Which solvable potential comes closest to a flat-bottomed well?

In the continuum in three dimensions, H = −∇² + V(r) (ħ = 1, mass ½), with V(r) = −60e^(−r⁴). With n radial nodes, bound the levels (n = 0, ℓ = 0), (n = 0, ℓ = 1), (n = 0, ℓ = 2) and (n = 1, ℓ = 1) by pointwise comparison with solvable potentials. Errors, in brackets, are relative to the binding energy.

Bounds are rounded outwards (lower ones down, upper ones up). Errors and the gap come from the printed numbers.

Let U be V plus the centrifugal term. If U − W ≥ c everywhere, min–max puts each level above c plus W's level, and U − W ≤ c puts it below. Each c is proved in interval arithmetic, for rounded parameters. Only some of the forms tried are listed. On each side the last is the best, leaving aside any that barely improves on a simpler one. Errors are measured from the middle of the node count's interval.

For n = 0, ℓ = 0, U = −60e^(−r⁴), and a validated node count gives −45.85 < E < −45.84.
- The Coulomb form, W = s(s − 1)/r² − b/r, has the level −b²/(2n + 2s)². With s = 1 and b = 4.4: W = −4.4/r and U − W ≥ −47.82, tightest at r ≈ 0.45. Adding −(4.4/2)² ≈ −4.84 gives E ≥ −52.7 (15%).
- The Pöschl–Teller form, W = α²s(s − 1)/sinh²(αr) − α²b(b + 1) sech²(αr), has the level −α²(b − s − 2n)² if b > s + 2n. With α = 0.74, s = 1 and b = 10.3: W = −63.735164 sech²(0.74r) and U − W ≥ −0.63, tightest at r ≈ 0.51. Adding −(0.74·9.3)² ≈ −47.36 gives E ≥ −48.0 (4.7%).
- From below, the search found no gain from moving s away from 1 in the Coulomb form.
- The oscillator form, W = s(s − 1)/r² + b²r², has the level b(4n + 2s + 1). With s = 1 and b = 6.19: W = 38.3161r² and U − W ≤ −60, tightest at r ≈ 0 and 1.1. Adding 6.19·3 ≈ 18.57 gives E ≤ −41.4 (9.7%).
- Pseudoharmonic, with s = 1.24 and b = 6.67: W = 0.2976/r² + 44.4889r² and U − W ≤ −66.81, tightest at r ≈ 0.31 and 1.0. Adding 6.67·3.48 ≈ 23.212 gives E ≤ −43.5 (5.1%).
The gap is 9.8%. This is how far the two best curves lie from U:
r | 0.13 | 0.27 | 0.45 | 0.67 | 0.89
probability inside r | 2% | 15% | 49% | 85% | 98%
Pöschl–Teller, below | 3.80 | 2.21 | 0.20 | 1.90 | 11.08
pseudoharmonic, above | 11.53 | 0.20 | 1.26 | 2.87 | 0.84

For n = 0, ℓ = 1, U = −60e^(−r⁴) + 2/r², and a validated node count gives −34.041 < E < −34.040.
- Coulomb, with s = 2 and b = 14: W = 2/r² − 14/r and U − W ≥ −29.45, tightest at r ≈ 0.58. Adding −(14/4)² ≈ −12.25 gives E ≥ −41.7 (23%).
- Pöschl–Teller, with α = 0.91, s = 2 and b = 8.66: W = 1.6562/sinh²(0.91r) − 69.27520236 sech²(0.91r) and U − W ≥ −0.07, tightest at r ≈ 0.61 and ∞. Adding −(0.91·6.66)² ≈ −36.731 gives E ≥ −36.9 (8.4%).
- The Morse form, W = α²b²(e^(−2α(r − s)) − 2e^(−α(r − s))), has the level −α²(b − n − ½)² if b > n + ½, on the whole line, which only lowers it. With α = 2.1, s = 0.491 and b = 3.34: W = 49.196196[e^(−4.2(r − 0.491)) − 2e^(−2.1(r − 0.491))] and U − W ≥ −0.24, tightest at r ≈ 0.28 and 0.66. Adding −(2.1·2.84)² ≈ −35.57 gives E ≥ −35.9 (5.5%).
- Oscillator, with s = 2 and b = 6.19: W = 2/r² + 38.3161r² and U − W ≤ −60, tightest at r ≈ 0 and 1.1. Adding 6.19·5 ≈ 30.95 gives E ≤ −29.0 (15%).
- Pseudoharmonic, with s = 2.32 and b = 7.08: W = 3.0624/r² + 50.1264r² and U − W ≤ −72.977, tightest at r ≈ 0.44 and 0.94. Adding 7.08·5.64 ≈ 39.931 gives E ≤ −33.04 (2.9%).

For n = 0, ℓ = 2, U = −60e^(−r⁴) + 6/r², and a validated node count gives −21.331 < E < −21.330.
- Coulomb, with s = 3 and b = 26.6: W = 6/r² − 26.6/r and U − W ≥ −9.35, tightest at r ≈ 0.67. Adding −(26.6/6)² ≈ −19.654 gives E ≥ −29.1 (36%).
- Pöschl–Teller, with α = 1.1, s = 3 and b = 7.51: W = 7.26/sinh²(1.1r) − 77.331221 sech²(1.1r) and U − W ≥ −0.07, tightest at r ≈ 0.70 and ∞. Adding −(1.1·4.51)² ≈ −24.61 gives E ≥ −24.7 (16%).
- Morse, with α = 2.5, s = 0.595 and b = 2.43: W = 36.905625[e^(−5(r − 0.595)) − 2e^(−2.5(r − 0.595))] and U − W ≥ −0.04, tightest at r ≈ 0.32, 0.72 and ∞. Adding −(2.5·1.93)² ≈ −23.28 gives E ≥ −23.4 (9.7%).
- Kratzer, with s = 7.7 and b = 169: W = 51.59/r² − 169/r and U − W ≤ 102.33, tightest at r ≈ 0.59 and 1.1. Adding −(169/15.4)² ≈ −120.429 gives E ≤ −18.0 (16%).
- Pseudoharmonic, with s = 3.31 and b = 7.29: W = 7.6461/r² + 53.1441r² and U − W ≤ −76.21, tightest at r ≈ 0.51 and 0.90. Adding 7.29·7.62 ≈ 55.550 gives E ≤ −20.66 (3.1%).

For n = 1, ℓ = 1, U = −60e^(−r⁴) + 2/r², and a validated node count gives −7.694 < E < −7.693.
- Morse, with α = 2.6, s = 0.449 and b = 2.9: W = 56.8516[e^(−5.2(r − 0.449)) − 2e^(−2.6(r − 0.449))] and U − W ≥ −0.241, tightest at r ≈ 0.20, 0.79 and ∞. Adding −(2.6·1.4)² ≈ −13.250 gives E ≥ −13.50 (75%).
- Oscillator, with s = 2 and b = 6.19: W = 2/r² + 38.3161r² and U − W ≤ −60, tightest at r ≈ 0 and 1.1. Adding 6.19·9 ≈ 55.710 gives E ≤ −4.29 (44%).
- Pseudoharmonic, with s = 2.11 and b = 6.7: W = 2.3421/r² + 44.89r² and U − W ≤ −67.303, tightest at r ≈ 0.32 and 1.0. Adding 6.7·9.22 ≈ 61.774 gives E ≤ −5.52 (28%).

By these comparisons, the step from (n = 0, ℓ = 2) up to (n = 1, ℓ = 1) is between 7 and 18, which proves their order.